Testing second-order perturbation theory for a linear rotor in an axial field

(a) A linear rotor has H = L² + V with V = 3 cos²θ, in units of its rotational constant. E₀ is its lowest energy with L_z = 1. Let C be the energy through second order in P = V. First order is too high and the second-order term is negative, which suggests E₀ ≥ C. Prove or refute this.
(b) As in (a), with V = 4 cos²θ.
(c) As in (a), with V = 6 cos²θ.

Bounds are rounded outwards (lower ones down, upper ones up), energy variances are rounded up, and in the proof C is rounded towards E₀. Gaps and percentages come from the rounded numbers as printed.

(a) Writing ψ = f(θ) sin θ e^(iϕ) turns H into −∇² + V on f, where ∇²f = f″ + 3f′ cot θ, with weight sin³θ, and V gains the constant 2. With c = cos θ ∈ [−1, 1] and the constant 2 included, V = 3c² + 2.

Without P = 3c² the state is φ = 1, at energy 2. Averaging over the normalized measure, ⟨cⁿ⁺²⟩/⟨cⁿ⟩ = (n + 1)/(n + 5) and odd moments vanish, so ⟨c²⟩ = 1/5 and ⟨c⁴⟩ = 3/35. Then the first order is ⟨3c²⟩ = 3/5. The correction gφ solves −∇²g = 3/5 − 3c², and matching powers gives g = −3c²/10. The second order is
  ⟨g(P − 3/5)⟩ = ⟨−9c⁴/10 + 9c²/50⟩ = −27/350 + 9/250 = −36/875
so C = 2 + 3/5 − 36/875 = 2239/875 < 2.55886.

Let E₁ be the next level in this sector. Without V, level n is n(n + 3). Since
  V − 2 = 3c² ≥ 0
min–max gives E₁ ≥ 4 + 2 = 6. If E₁ ≥ ρ, then (H − E₀)(H − ρ) ≥ 0, so a state of mean energy η < ρ and variance σ² gives Temple's bounds η − σ²/(ρ − η) ≤ E₀ ≤ η.

For f = 1 − c²/4, (H − 3)f = −3c⁴/4 + 3c²/4 − 1/2. Averaging over the normalized measure, ⟨cⁿ⁺²⟩/⟨cⁿ⟩ = (n + 1)/(n + 5) and odd moments vanish, so ⟨c²⟩ = 1/5, ⟨c⁴⟩ = 3/35, ⟨c⁶⟩ = 1/21 and ⟨c⁸⟩ = 1/33. Then
  ‖f‖² = ⟨c⁴/16 − c²/2 + 1⟩ = 3/560 − 1/10 + 1 = 507/560
  (f, (H − 3)f) = ⟨3c⁶/16 − 15c⁴/16 + 7c²/8 − 1/2⟩ = 1/112 − 9/112 + 7/40 − 1/2 = −111/280
  ‖(H − 3)f‖² = ⟨9c⁸/16 − 9c⁶/8 + 21c⁴/16 − 3c²/4 + 1/4⟩ = 3/176 − 3/56 + 9/80 − 3/20 + 1/4 = 271/1540
so η = 3 + (−111/280)/(507/560) = 433/169 and σ² = (271/1540)/(507/560) − (74/169)² < 0.00264. Thus E₀ ≥ 433/169 − 0.00264/(6 − 433/169) > 2.56136. That exceeds C, so the claim is true here.

So 2.56136 ≤ E₀ ≤ 2.56214, a gap of 0.030% of the height above the bottom of the well. Numerically (uncertified) E₀ ≈ 2.561975. On the same scale the lower bound misses it by 0.024%, and the upper by 0.0064%. C ≈ 2.558857 lies below the numerical E₀ by 0.12% of that scale.

(b) With c = cos θ ∈ [−1, 1] and the constant 2 included, V = 4c² + 2.

Without P = 4c² the state is φ = 1, at energy 2. Averaging over the normalized measure, ⟨cⁿ⁺²⟩/⟨cⁿ⟩ = (n + 1)/(n + 5) and odd moments vanish, so ⟨c²⟩ = 1/5 and ⟨c⁴⟩ = 3/35. Then the first order is ⟨4c²⟩ = 4/5. The correction gφ solves −∇²g = 4/5 − 4c², and matching powers gives g = −2c²/5. The second order is
  ⟨g(P − 4/5)⟩ = ⟨−8c⁴/5 + 8c²/25⟩ = −24/175 + 8/125 = −64/875
so C = 2 + 4/5 − 64/875 = 2386/875 < 2.7269.

For real W(θ), integrating ‖f′ + Wf‖² by parts gives H = A†A + U, with A = d/dθ + W and U = V + div W − W², where div W = W′ + 3W cot θ. As A†A ≥ 0, E₀ ≥ inf U, and a number lies under U if the difference can be written with no negative term. With W = (bc³ + ac) sin θ, U = b²c⁸ + (2ab − b²)c⁶ + (a² − 2ab + 7b)c⁴ + (−a² + 5a − 3b + 4)c² + 2 − a, and inf U is largest near a = −0.733 and b = −0.0728. For W = (−11c³/150 − 11c/15) sin θ,
  div W = −77c⁴/150 − 517c²/150 + 11/15 and W² = −121c⁸/22500 − 2299c⁶/22500 − 484c⁴/1125 + 121c²/225
  U = 121c⁸/22500 + 2299c⁶/22500 − 187c⁴/2250 + 7c²/450 + 41/15
  U − 5461/2000 = (c² − 1/2)²(121c⁴/22500 + 121c²/1125 + 17/1500) + 353c⁴/30000 ≥ 0
so E₀ ≥ 5461/2000 = 2.7305. That exceeds C, so the claim is true here.

Upper bound. The mean energy of any trial state is at least E₀. Take f = 1 − c²/3, so that f′ = (2c/3) sin θ. Averaging over the normalized measure, ⟨cⁿ⁺²⟩/⟨cⁿ⟩ = (n + 1)/(n + 5) and odd moments vanish, so ⟨c²⟩ = 1/5, ⟨c⁴⟩ = 3/35 and ⟨c⁶⟩ = 1/21. Then
  norm = ⟨c⁴/9 − 2c²/3 + 1⟩ = 1/105 − 2/15 + 1 = 92/105
  kinetic = ⟨−4c⁴/9 + 4c²/9⟩ = −4/105 + 4/45 = 16/315
  potential = ⟨4c⁶/9 − 22c⁴/9 + 8c²/3 + 2⟩ = 4/189 − 22/105 + 8/15 + 2 = 2216/945
and E₀ ≤ (16/315 + 2216/945)/(92/105) = 566/207 < 2.7343.

So 2.7305 ≤ E₀ ≤ 2.7343, a gap of 0.14% of the height above the bottom of the well. Numerically (uncertified) E₀ ≈ 2.73411. On the same scale the lower bound misses it by 0.13%, and the upper by 0.0069%. C ≈ 2.72686 lies below the numerical E₀ by 0.27% of that scale.

(c) With c = cos θ ∈ [−1, 1] and the constant 2 included, V = 6c² + 2.

Without P = 6c² the state is φ = 1, at energy 2. Averaging over the normalized measure, ⟨cⁿ⁺²⟩/⟨cⁿ⟩ = (n + 1)/(n + 5) and odd moments vanish, so ⟨c²⟩ = 1/5 and ⟨c⁴⟩ = 3/35. Then the first order is ⟨6c²⟩ = 6/5. The correction gφ solves −∇²g = 6/5 − 6c², and matching powers gives g = −3c²/5. The second order is
  ⟨g(P − 6/5)⟩ = ⟨−18c⁴/5 + 18c²/25⟩ = −54/175 + 18/125 = −144/875
so C = 2 + 6/5 − 144/875 = 2656/875 < 3.03543.

With W = (bc³ + ac) sin θ, U = b²c⁸ + (2ab − b²)c⁶ + (a² − 2ab + 7b)c⁴ + (−a² + 5a − 3b + 6)c² + 2 − a, and inf U is largest near a = −1.06 and b = −0.146. For W = (−c³/8 − 17c/16) sin θ,
  div W = −7c⁴/8 − 79c²/16 + 17/16 and W² = −c⁸/64 − c⁶/4 − 221c⁴/256 + 289c²/256
  U = c⁸/64 + c⁶/4 − 3c⁴/256 − 17c²/256 + 49/16
  U − 7015/2304 = (c² − 1/3)²(c⁴/64 + 25c²/96 + 41/256) + 79c²/6912 ≥ 0
so E₀ ≥ 7015/2304 > 3.04470. That exceeds C, so the claim is true here.

Upper bound. Take f = 1 − 7c²/15, so that f′ = (14c/15) sin θ. Averaging over the normalized measure, ⟨cⁿ⁺²⟩/⟨cⁿ⟩ = (n + 1)/(n + 5) and odd moments vanish, so ⟨c²⟩ = 1/5, ⟨c⁴⟩ = 3/35 and ⟨c⁶⟩ = 1/21. Then
  norm = ⟨49c⁴/225 − 14c²/15 + 1⟩ = 7/375 − 14/75 + 1 = 104/125
  kinetic = ⟨−196c⁴/225 + 196c²/225⟩ = −28/375 + 196/1125 = 112/1125
  potential = ⟨98c⁶/75 − 1162c⁴/225 + 62c²/15 + 2⟩ = 14/225 − 166/375 + 62/75 + 2 = 2752/1125
and E₀ ≤ (112/1125 + 2752/1125)/(104/125) = 358/117 < 3.05983.

A more flexible state does better. Take f = 1 − c²/2 + c⁴/16, so that f′ = (c − c³/4) sin θ. With ⟨c⁸⟩ = 1/33 and ⟨c¹⁰⟩ = 3/143 as well,
  norm = ⟨c⁸/256 − c⁶/16 + 3c⁴/8 − c² + 1⟩ = 1/8448 − 1/336 + 9/280 − 1/5 + 1 = 35029/42240
  kinetic = ⟨−c⁸/16 + 9c⁶/16 − 3c⁴/2 + c²⟩ = −1/528 + 3/112 − 9/70 + 1/5 = 89/924
  potential = ⟨3c¹⁰/128 − 47c⁸/128 + 17c⁶/8 − 21c⁴/4 + 4c² + 2⟩ = 9/18304 − 47/4224 + 17/168 − 9/20 + 4/5 + 2 = 586319/240240
and E₀ ≤ (89/924 + 586319/240240)/(35029/42240) < 3.05912.

So 3.04470 ≤ E₀ ≤ 3.05912, a gap of 0.47% of the height above the bottom of the well. Numerically (uncertified) E₀ ≈ 3.058995. On the same scale the lower bound misses it by 0.47%, and the upper bounds 3.05983 and 3.05912 by 0.027% and 0.0041%. C ≈ 3.035429 lies below the numerical E₀ by 0.77% of that scale.